17 strictly correlated electrons in a three-dimensional harmonic dot

In continuous three-dimensional space, 17 electrons have the angle-averaged density ρ of oscillator orbitals of unit length, with four internal states. By radial nodes and angular momentum, the occupations are 4 in (0, 0), 12 in (0, 1) and 1 in (0, 2). Pairs at distance d repel with w = 1/√(d² + 1). V is the least mean repulsion of any plan, a joint distribution of the 17 positions with density ρ.

Bounds on V are rounded outwards (lower ones down, upper ones up), and percentages come from the printed numbers.

A first bound uses only ∫r²ρ = 4·1.5 + 12·2.5 + 1·3.5 = 39.5. As Σ_{i<j} d² = 17Σ|r_i|² − |Σr_i|², the mean d² of the 136 pairs is at most (1/8)·39.5 = 4.9375, and since w is falling and convex in d², V is at least 136 times w at that d²: V ≥ 55.8.

Upper bounds. The mean number N(r) within r is 1, 2, … at r = 0.659, 0.823, 0.943, 1.04, 1.13, 1.21, 1.29, 1.37, 1.45, 1.53, 1.61, 1.70, 1.80, 1.92, 2.06, 2.28. Cut ρ into 1700 thin shells of equal weight, deal them into 100 equally likely configurations, optimize each one's angles and rotate it at random. Placing electrons at N(r) = t, 1 + t, 2 + t, … for 0 < t < 1 gives V ≤ 62.3322, the zigzag t, 2 − t, 2 + t, 4 − t, 4 + t, … gives 62.3110, and annealing the deal gives 62.3057 (9 s).

Lower bounds. Suppose w ≥ g = u(r) + u(r′) + Σ_{l≤L} K_l(r, r′) P_l(cos θ) at all radii and mutual angles θ, where each kernel K_l is positive semidefinite. Summed over all pairs and self-pairs, its term is a sum of squared multipole moments, which average at least those of ρ (zero for l > 0). So V ≥ 16∫ρu + ½∬ρρK₀ − ½Σ∫ρK_l(r, r). A semidefinite program finds g in 20 radial splines, and interval arithmetic checks it everywhere, lowering it slightly where needed. Gaps to the best plan are relative to its repulsion:
L | unknowns | V ≥ | gap | time | g at r = r′ = 1.4
0 | 210 | 46.9143 | 25% | 4 s | 0.336
1 | 420 | 59.2624 | 4.9% | 9 s | 0.450 + 0.161 cos θ
2 | 630 | 61.3934 | 1.5% | 10 s | 0.478 + 0.200 cos θ + 0.059 P₂
3 | 840 | 62.1406 | 0.26% | 10 s | 0.492 + 0.225 cos θ + 0.089 P₂ + 0.028 P₃
4 | 1050 | 62.2678 | 0.061% | 13 s | 0.497 + 0.234 cos θ + 0.102 P₂ + 0.038 P₃ + 0.010 P₄
6 | 1470 | 62.2828 | 0.037% | 21 s | 0.499 + 0.238 cos θ + 0.108 P₂ + 0.044 P₃ + 0.015 P₄ + 0.003 P₅
8 | 1890 | 62.2834 | 0.036% | 33 s | 0.499 + 0.238 cos θ + 0.108 P₂ + 0.044 P₃ + 0.015 P₄ + 0.003 P₅
Terms of g under 0.0005 in size are left out.

So 62.2834 ≤ V ≤ 62.3057. What follows is uncertified.

The bound's derivative approximates the Kantorovich potential v = δV/δρ; a trap −v would balance the repulsion. The last three columns are averages over the best plan, for an electron at r and for the count within r:
r | N(r) | ρ | v − v(2.7) | outward force | distance to nearest neighbour | count's variance
0.39 | 0.19 | 0.81 | 4.04 | 0.79 | 1.0 | 0.2
0.56 | 0.60 | 0.86 | 3.88 | 1.1 | 1.0 | 0.2
0.87 | 2.36 | 0.86 | 3.45 | 1.6 | 1.1 | 0.9
1.1 | 4.65 | 0.75 | 3.05 | 1.9 | 1.1 | 0.4
1.2 | 5.84 | 0.68 | 2.86 | 2.0 | 1.1 | 0.8
1.3 | 7.11 | 0.61 | 2.65 | 2.1 | 1.1 | 0.5
1.5 | 9.67 | 0.44 | 2.24 | 2.1 | 1.2 | 0.8
1.6 | 10.88 | 0.36 | 2.03 | 2.1 | 1.2 | 0.6
1.8 | 13.01 | 0.23 | 1.61 | 2.0 | 1.3 | 0.6
2 | 14.61 | 0.13 | 1.21 | 1.9 | 1.4 | 0.5
2.4 | 16.34 | 0.033 | 0.479 | 1.7 | 1.7 | 0.2
2.7 | 16.80 | 0.0094 | 0 | 1.5 | 1.9 | 0.2

How closely the rounded series for g follow w at r = r′ = 1.4 (rounded and not yet lowered, they can slightly exceed it):
θ | w | L = 1 | L = 2 | L = 4 | L = 8
15° | 0.939 | 0.606 | 0.724 | 0.852 | 0.873
30° | 0.810 | 0.589 | 0.688 | 0.776 | 0.787
45° | 0.682 | 0.564 | 0.634 | 0.677 | 0.679
60° | 0.581 | 0.531 | 0.571 | 0.582 | 0.581
75° | 0.506 | 0.492 | 0.506 | 0.505 | 0.505
90° | 0.451 | 0.450 | 0.449 | 0.450 | 0.451
105° | 0.410 | 0.408 | 0.403 | 0.410 | 0.411
120° | 0.381 | 0.370 | 0.371 | 0.381 | 0.381
150° | 0.347 | 0.311 | 0.342 | 0.346 | 0.347
180° | 0.336 | 0.289 | 0.337 | 0.337 | 0.337

Each program's dual is a relaxed pair distribution. In any plan 17 + 2⟨Σ_{i<j} P_l(cos θ)⟩ is a mean square, but these distributions need to keep it nonnegative only for l ≤ L:
l | L = 1 | L = 2 | L = 4 | L = 8 | plan
1 | 0.3 | 0.02 | 0.1 | 0.1 | 0.05
2 | −115 | 1.4 | 0.2 | 0.2 | 0.2
3 | 41 | −111 | 3 | 4 | 4
4 | 110 | 115 | 1.8 | 2.5 | 1.3
5 | −12 | 9 | −29 | 0.6 | 1.1
6 | −53 | 82 | 95 | 51 | 56